Bose–Hubbard model on the triangular tube at filling 2

Each site of the infinite triangular tube (three legs, joined by a triangle of rungs at every step) holds any number of bosons, n = b†b. A site has 2 leg bonds and 2 rung bonds.
H = −Σ_leg K_ij − ½ Σ_rung K_ij + Σ u_i, with K_ij = b_i†b_j + h.c. and u = 20n(n − 1).
Bound e, the lowest energy per site at mean density ⟨n⟩ = 2.

Bounds and percentage ranges are rounded outwards (lower ends down, upper ends up). Gaps and other percentages come from the printed numbers.

Anderson's bound writes H as a sum of overlapping cluster Hamiltonians h, each at least its lowest level. A chemical potential handles the density: replacing u by v = u − 44n shifts e by −88. Each h conserves N = Σ n, so small N can be diagonalized (levels at or near the minimum are rounded down, to certified floors). For the tail of large N, h is bounded by a sum of one-site floors, since ±K_ij ≤ n_i + n_j.
A leg bond has h = −K₁₂ + (1/3)(v₁ + v₂). On |2, 2⟩, |3, 1⟩, |4, 0⟩ (symmetrized) it is [−32, −2√3, 0; −2√3, −56/3, −2; 0, −2, 64/3]. For N = 0…4 the lowest levels are 0, −15.667, −29.627, −32.771, −32.8505. For whole n the floor is (20/3)n² − (67/3)n ≥ 10n − 38 on each end, so h ≥ 10N − 76, which is at least −26 from N = 5 on.
A rung bond has 1/2 times the h of a leg bond.
So e ≥ 88 − 32.8505 − 16.4253 ≥ 38.724.

For the star of bonds around a site, let h be 0.81u − 48.3n at the centre, plus the mean of 0.15u − 8.9n − K over its 2 leg neighbours, plus the mean of 0.04u − 2.2n − 0.5K over its 2 rung neighbours. For N = 0…13 the lowest levels are 0, −48.314, −64.304, −68.893, −73.332, −75.007, −76.412, −77.56, −78.635, −79.011, −79.2867, −78.905, −78.38, −77.368, and none is below −76.154 from there to N = 16. For whole n the floor is 16.2n² − 66n ≥ 2n − 71.2 on the centre, 1.5n² − 6.45n ≥ 2n − 11.85 on each of 2 tips and 0.4n² − 1.75n ≥ 2n − 8.75 on each of 2 tips, so h ≥ 2N − 112.4, which is at least −78.4 from N = 17 on. The stars add up to H with u replaced by u − 59.4n, so e ≥ 118.8 − 79.2867 ≥ 39.513.

Trial states bound e from above. The best Gutzwiller product of one-site states that was found has n = 2. On-site energy 40 and hopping 0 give e ≤ 40.000. Products of clusters of 2 sites, holding 1/2 of the leg bonds, give 39.852. A pair gas starts from n = 2 everywhere, with energy 40. Exciting a bond to (|3, 1⟩ + |1, 3⟩)/√2 costs Δ = 40, with matrix element τ = 2√3 and √3 on leg and rung bonds. Let ψ be the square root of a distribution that excites disjoint bonds with weight y² each, y = 0.084 and 0.042. As ψ ≥ 0 and no off-diagonal element of H is positive, other hops can be dropped, and a bond that is excited with probability w adds at most w(Δ − 2τ/y). The monomer–dimer recursion gives w ≥ 0.0068632 and 0.0017069. With 1 and 1 bonds per site that adds at most −0.36404, so e ≤ 39.636. Matrix-product states of bond dimension 2, 4, 8 and 12 give 39.893, 39.751, 39.623 and 39.619.

In the table, a cluster's bonds first have equal weights within a class, each with its share of its ends. Then each u, n and bond gets its own weight. The chemical potential is optimized for every entry. Sectors up to the listed N (lower for a row's smaller clusters) are certified one by one, on symmetric states, which hold the lowest level by Perron–Frobenius. A star's rim is the bonds among its tips. Gaps from the reweighted bounds to 39.619 are relative to T = 0.775, the size of the hopping energy in the matrix-product state.
clusters | sites | N ≤ | states in the largest sector | e ≥ (equal) | e ≥ (reweighted) | gap | seconds
bonds | 2, 2 | 24 | 13 | 38.724 | 38.724 | 115% | 0.2
triangles + leg bonds | 3, 2 | 9 | 12 | 38.887 | 38.892 | 94% | 0.1
4-rings | 4 | 12 | 119 | 39.240 | 39.240 | 49% | 0.07
stars | 5 | 18 | 2200 | 39.400 | 39.513 | 14% | 2
stars with their rims | 5 | 18 | 2200 | 39.351 | 39.513 | 14% | 1
sections 2 sites long | 6 | 17 | 2277 | 39.319 | 39.319 | 39% | 0.4

Once averaged over the lattice's symmetries, a state has the same ⟨n⟩, ⟨u⟩ and ⟨K⟩ throughout each class, and reweighting exploits that. The optimum of the equally weighted stars has these uncertified averages:
part | averages | its best share of the class's u or K
α: 1 site of degree 4 | ⟨n⟩ = 2.00, ⟨u⟩ = 40.92 | 0.81
β: 2 sites of degree 1 | ⟨n⟩ = 2.00, ⟨u⟩ = 40.44 | 0.15
γ: 2 sites of degree 1 | ⟨n⟩ = 2.00, ⟨u⟩ = 40.19 | 0.04
2 leg bonds α–β | ⟨K⟩ = 0.94 | 1.00
2 rung bonds α–γ | ⟨K⟩ = 0.59 | 1.00
After reweighting, ⟨u⟩ = 40.61 on sites, ⟨K⟩ = 0.81 on leg bonds and ⟨K⟩ = 0.58 on rung bonds. Leaving the weights of n or of u unoptimized gives 39.423 or 39.400. With all weights free, also making equivalent sites agree on every P(n) up to n = 5 adds nothing visible. At the reweighted optimum (39.513) the 5-site cluster has N = 10, and P(n) ≈ <0.001, 0.015, 0.970, 0.015, <0.001, … on a site of degree 4, against <0.001, 0.010, 0.980, 0.010, <0.001, … in the matrix-product state. Thus 39.513 ≤ e ≤ 39.619, and the Gutzwiller bound is too high by 49% to 63% of T.

With the hopping scaled by s, using reweighted stars:
s | e ≥ | Gutzwiller e ≤ | its largest |⟨b⟩|
1/4 | 39.975 | 40.000 | 0
1/2 | 39.893 | 40.000 | 0
3/4 | 39.744 | 40.000 | 0
5/4 | 39.189 | 40.000 | 0
3/2 | 38.761 | 39.934 | 0.52
2 | 37.582 | 39.078 | 0.89
As e is concave in s, the true hopping energy at s = 1 is at least (38.761 − 39.619)/0.5 = −1.716 and at most (39.619 − 39.893)/0.5 = −0.548.